Ground-state bootstrap of a double well coupled to a harmonic mode

On the whole of ℝ², with ħ = 1, H = ½(p_x² + p_y²) + V and
  V = 0.25(x² − 3)² − x + y² + 0.25x²y².
Bound the ground energy E₀ on both sides.

Bounds, including derived ones, are rounded outwards (lower ones down, upper ones up). Widths and growth factors come from the printed numbers, and keep two significant digits.

Expanded, V = 0.25x⁴ + 0.25x²y² − 1.5x² + y² − x + 2.25. The ground state is invariant under y → −y. The partial derivatives of V are
  V_x = x³ + 0.5xy² − 3x − 1
  V_y = 0.5x²y + 2y
Stationarity, ⟨[H, O]⟩ = 0, gives
  O = xp_x: ⟨p_x²⟩ = ⟨x⁴⟩ + 0.5⟨x²y²⟩ − 3⟨x²⟩ − ⟨x⟩
  O = yp_y: ⟨p_y²⟩ = 0.5⟨x²y²⟩ + 2⟨y²⟩
  O = p_x: ⟨x³⟩ + 0.5⟨xy²⟩ − 3⟨x⟩ − 1 = 0
So E₀ = ⟨ε⟩, with ε = 0.75x⁴ + 0.75x²y² − 3x² + 2y² − 1.5x + 2.25.

Every state has ⟨O†O⟩ ≥ 0, and the ground state also has ⟨O†[H, O]⟩ ≥ 0, as O cannot lower its energy. For O = ∂_x + W, with a polynomial W, these are ⟨P⟩ ≥ 0 and ⟨N⟩ ≥ 0, where
  P = xV_x + W² − W_x, N = ½V_xx − 2WV_x + 0.5|∇W|², and likewise in the other variables.

From above:
  O = ∂_x + 1.8x: N₁ = −3.6x⁴ − 1.8x²y² + 12.3x² + 0.25y² + 3.6x + 0.12
  O = ∂_y + 1.7y: N₂ = −1.7x²y² + 0.25x² − 6.8y² + 2.445
  −ε − 0.214N₁ − 0.309N₂ + 0.104V_x = 0.0204x⁴ + 0.1605x²y² + 0.104x³ + 0.052xy² + 0.29055x² + 0.0477y² + 0.4176x − 3.135185
This equals −3.5 + Σ vᵀGv, where the positive pivots of G's Gaussian elimination show that it is a sum of squares:
  v = (x², x, 1), G = [0.0204, 0.052, 0.03; 0.052, 0.23055, 0.2088; 0.03, 0.2088, 0.364815], pivots ≈ 0.020, 0.098, 0.14
  v = (xy, y), G = [0.1605, 0.026; 0.026, 0.0477], pivots ≈ 0.16, 0.043
Hence E₀ ≤ 3.5.

From below:
  O = ∂_x − 2.25 + 0.089x + 0.647x² + 0.08y² + 0.015x³ + 0.046xy²: P₃ = 0.000225x⁶ + 0.00138x⁴y² + 0.002116x²y⁴ + 0.01941x⁵ + 0.061924x³y² + 0.00736xy⁴ + 1.421279x⁴ + 0.611708x²y² + 0.0064y⁴ + 0.047666x³ − 0.19276xy² − 5.948579x² − 0.406y² − 2.6945x + 4.9735
  O = ∂_x + 0.412x + 0.428x² − 0.206y² + 0.055x³ + 0.203xy²: N₄ = −0.11x⁶ − 0.461x⁴y² − 0.203x²y⁴ − 0.856x⁵ − 0.016x³y² + 0.206xy⁴ − 0.4803875x⁴ + 0.921913x²y² + 0.0206045y⁴ + 2.81924x³ − 0.823504xy² + 5.262348x² + 0.006508y² + 1.176672x − 1.415128
  O = ∂_y + 1.48y + 0.125xy + 0.059x²y: P₅ = 0.003481x⁴y² + 0.01475x³y² + 0.690265x²y² + 0.37xy² − 0.059x² + 4.1904y² − 0.125x − 1.48
  O = ∂_y + 1.73y − 0.19xy + 0.141x²y + 0.036y³: N₆ = −0.141x⁴y² − 0.036x²y⁴ + 0.19x³y² + 0.0099405x⁴ − 2.23901x²y² − 0.138168y⁴ − 0.02679x³ + 0.6859xy² + 0.51198x² − 6.71511y² − 0.3287x + 2.49645
  ε − 0.515P₃ − 0.0058N₄ − 0.592P₅ − 0.0495N₆ − 0.001V_x = 0.000522125x⁶ + 0.006881848x⁴y² + 0.00186966x²y⁴ − 0.00503135x⁵ − 0.04993506x³y² − 0.0049852xy⁴ + 0.02033550775x⁴ + 0.1318173996x²y² + 0.0034238099y⁴ − 0.040573477x³ − 0.1494443268xy² + 0.0425815566x² + 0.0607333986y² − 0.0258865476x + 0.4504409674
This equals 0.439 + Σ vᵀGv:
  v = (xy², x³, y², x², x, 1), G = [0.00186966, 0.000152424, −0.0024926, −0.001398, 0.001432, 0.000332; 0.000152424, 0.000522125, −0.00027953, −0.002515675, 0.002967, −0.0003999; −0.0024926, −0.00027953, 0.0034238099, 0.0024066998, −0.0027241634, −0.0005633007; −0.001398, −0.002515675, 0.0024066998, 0.01440150775, −0.0198868385, 0.004427; 0.001432, 0.002967, −0.0027241634, −0.0198868385, 0.0337275566, −0.0129432738; 0.000332, −0.0003999, −0.0005633007, 0.004427, −0.0129432738, 0.0114409674], pivots ≈ 0.0019, 5.1×10⁻⁴, 8.9×10⁻⁵, 0.0017, 0.0023, 6.6×10⁻⁴
  v = (x²y, xy, y), G = [0.006577, −0.02329, 0.01925; −0.02329, 0.08564, −0.07233; 0.01925, −0.07233, 0.06186], pivots ≈ 0.0066, 0.0032, 4.5×10⁻⁵
Hence E₀ ≥ 0.439.

Give weight 1 to x and y and weight 2 to each momentum. Both conditions, for all O up to a total weight, and stationarity, for products of two such O, form a semidefinite program in the moments. Its least and greatest ⟨H⟩ bound E₀, and its duals are checked exactly. The width between the bounds is relative to the zero-point energy, E₀ − min V ≈ 2.25.

constraints | free moments | lower | upper | width | seconds
⟨V⟩ with position moments only | 8 | −1.8087 | none | — | 0.03
weight 2, without ⟨O†[H, O]⟩ ≥ 0 | 7 | 0.431 | none | — | 0.03
weight 2 (8 operators) | 10 | 0.431 | 3.09 | 1.2 | 0.05
weight 3 (16 operators) | 20 | 0.44291 | 2.17 | 0.77 | 0.1
weight 4 (30 operators) | 30 | 0.443126 | 0.483 | 0.018 | 0.2
weight 5 (50 operators) | 48 | 0.44313706 | 0.4431385 | 6.4×10⁻⁷ | 1
weight 6 (80 operators) | 65 | 0.44313740 | 0.44313741 | 4.4×10⁻⁹ | 4

Trial states give E₀ ≤ 0.4465 (Hartree product) and E₀ ≤ 0.44313741 (44 oscillator states a variable). The bootstrap's upper bound passes the first at weight 5.

With constraints left out at weight 5, each bound's distance from the opposite end of the best interval, [0.44313740, 0.44313741], grows by the factor in brackets:

restriction | lower | upper
no product of two momenta | 0.4431335 (×11) | 0.509 (×60000)
no O above weight 2 mixes variables | 0.44290 (×680) | 0.4529 (×8900)
⟨O†O⟩ only without momenta | 0.4431352 (×6.3) | 0.4460 (×2600)
⟨O†[H, O]⟩ ≥ 0 only to weight 4, stationarity kept | 0.443126 (×33) | 0.483 (×36000)
⟨O†O⟩ only to weight 4 | 0.4431360 (×4.0) | 0.44328 (×130)

The same constraints bound other means. The further columns are uncertified.

mean of | certified at weight 5 | a loose optimum at weight 2, without ⟨O†[H, O]⟩ ≥ 0 | Hartree product state
x | [1.68306, 1.68308] | 1.68 | 1.68
x² | [3.04859, 3.04861] | 3.04 | 3.05
y² | [0.26882, 0.26883] | 0.27 | 0.27
x²y² | [0.79277, 0.79278] | 0.77 | 0.81
x⁴ | [11.64171, 11.64177] | 11.61 | 11.64
p_x² | [1.20924, 1.20927] | 1.19 | 1.21

The covariance of x² and y² is in [−0.02679, −0.02674], so they are anticorrelated. O = y − 0.14xy + 0.01x²y has zero mean, ⟨O[H, O]⟩ ≤ 0.3188 and ⟨O²⟩ ≥ 0.1719, so E₁ − E₀ ≤ 1.855 (diagonalization gives 1.853). The variance of x is at least 0.215, so the dipole sum rule makes its polarizability at least 4 × 0.215² ≥ 0.184.